Certified bond orders and spin densities of an eight-site piece of the triangular lattice in the attractive Hubbard model

The sites, with one orbital each, lie on a triangular grid:

 1   2   3
   4   5
 6   7   8

The 13 nearest-neighbour bonds are 1–2–3, 4–5, 6–7–8, 1–4, 2–4, 2–5, 3–5, 4–6, 4–7, 5–7 and 5–8. The Hamiltonian is H = −t Σ hᵢⱼ + U Σ nᵢ↑nᵢ↓, where hᵢⱼ = Σσ (c†ᵢσ cⱼσ + h.c.) hops along a bond. Here t = −1 and U = −2, so energies are in units of |t|.

Consider the lowest state of this finite lattice model with nine electrons and total spin S = Sᶻ = 1/2, or the equal mixture if there are several. We bound its expectation values of 12 local operators X, such as h₄₅, Sᶻ₁, n₁↑n₁↓ and S₁·S₄. A bond's order is ⟨hᵢⱼ⟩/2.

Bounds are rounded outwards (lower ones down, upper ones up). Ratios and percentages come from the printed numbers.

The one-electron levels are −2, −1.646, −1.414, −1, 0, 1, 1.414 and 3.646, so nine free electrons leave an open shell, with one in the orbital at 0. Site by site, the frontier orbital is (0.50, 0, −0.50, 0, 0, −0.50, 0, 0.50) at 0. A Lanczos vector of spin 1/2 over 3920 determinants shows that the lowest doublet has ⟨H⟩ ≤ −17.4982, against −17.1107 for the best determinant found, a correlation energy of 0.3875. So that doublet's ⟨X⟩ lies between the least and greatest values over all moments that obey its ceiling on ⟨H⟩, make ⟨A†B⟩ a positive semidefinite matrix, and have ⟨A†Z⟩ = 0 for Z = Σnᵢ − 9 and the total Sᶻ − 1/2 and S⁺. They are also invariant under the four permutations of the sites that preserve H. A and B run over 1, cᵢσ, nᵢ, nᵢ↑nᵢ↓, cᵢ↑cᵢ↓ and the spins Sᵢ and the families below, together with adjoints, spin-rotated images and i ↔ j.

level | added | moments | ⟨H⟩ ≥ | room under the ceiling | room/correlation energy | seconds for all X
1 | nᵢ↓cᵢ↑ on the 8 sites | 174 | −17.8489 | 0.3507 | 91% | 2.1
2 | c†ⱼ↓cᵢ↑cᵢ↓ on the 13 bonds | 472 | −17.7758 | 0.2776 | 72% | 7.6
3 | nᵢcⱼ↑ on the 13 bonds; c†c and cc on all 28 pairs (the D, Q and G conditions) | 1538 | −17.5612 | 0.0630 | 16% | 160
4 | stationarity conditions, ⟨[H, A†B]⟩ = 0, true of any eigenstate, for A and B of the form cᵢ↑ or nᵢ↓cᵢ↑ | 1548 | −17.5561 | 0.0579 | 15% | 150

Each end of each interval on ⟨X⟩ has its own verified certificate.

X | free electrons | level 1 | level 2 | level 3 | level 4 | symmetry-averaged trial state
h₁₂ | −1.085 | [−1.22, −0.77] | [−1.20, −0.81] | [−1.115, −0.953] | [−1.067, −1.005] | −1.050
h₁₄ | −1.126 | [−1.24, −0.70] | [−1.22, −0.75] | [−1.152, −0.957] | [−1.099, −1.019] | −1.077
h₂₄ | −0.756 | [−0.90, −0.46] | [−0.89, −0.51] | [−0.804, −0.645] | [−0.748, −0.701] | −0.730
h₄₅ | −0.252 | [−0.95, 0.28] | [−0.87, 0.21] | [−0.539, −0.037] | [−0.364, −0.223] | −0.283
h₄₅ − h₁₄ | 0.874 | [−0.15, 1.40] | [−0.03, 1.32] | [0.461, 1.070] | [0.664, 0.867] | 0.794
Sᶻ₁ | 0.125 | [0.012, 0.162] | [0.022, 0.158] | [0.0724, 0.1239] | [0.0927, 0.1058] | 0.1013
Sᶻ₂ | 0.000 | [−0.09, 0.17] | [−0.08, 0.15] | [−0.0158, 0.0697] | [0.0147, 0.0387] | 0.0243
Sᶻ₄ | 0.000 | [−0.09, 0.17] | [−0.08, 0.15] | [−0.0147, 0.0684] | [0.0152, 0.0364] | 0.0231
n₁↑n₁↓ | 0.261 | [0.22, 0.51] | [0.23, 0.49] | [0.263, 0.380] | [0.295, 0.337] | 0.308
n₄↑n₄↓ | 0.364 | [0.23, 0.64] | [0.24, 0.62] | [0.338, 0.513] | [0.402, 0.442] | 0.421
S₁·S₄ | −0.119 | [−0.28, 0.28] | [−0.28, 0.28] | [−0.108, −0.049] | [−0.096, −0.064] | −0.081
S₄·S₅ | −0.006 | [−0.42, 0.42] | [−0.40, 0.40] | [−0.058, 0.039] | [−0.050, 0.030] | −0.008

Level 3 proves that ⟨h₄₅⟩ > ⟨h₁₄⟩, that the interaction raises ⟨n₁↑n₁↓⟩ and that the interaction raises ⟨S₁·S₄⟩. Subtracting level 4's intervals of h₄₅ and h₁₄ would give [0.655, 0.876], 1.09 times as wide as bounding the difference itself. Stationarity narrows the intervals by 18% for S₄·S₅ up to 77% for n₄↑n₄↓.

A worse trial state raises the ceiling. At level 3 the interval for h₁₄ then grows like this:

ceiling raised by | room | interval | width/√room
0 | 0.0630 | [−1.152, −0.957] | 0.78
0.06 | 0.1230 | [−1.183, −0.910] | 0.78
0.2 | 0.2630 | [−1.227, −0.825] | 0.78
0.9 | 0.9630 | [−1.327, −0.519] | 0.82

From the first row to the third, the width goes as the room to the power 0.51, near the ½ expected if the least energy at fixed ⟨X⟩ is quadratic in ⟨X⟩.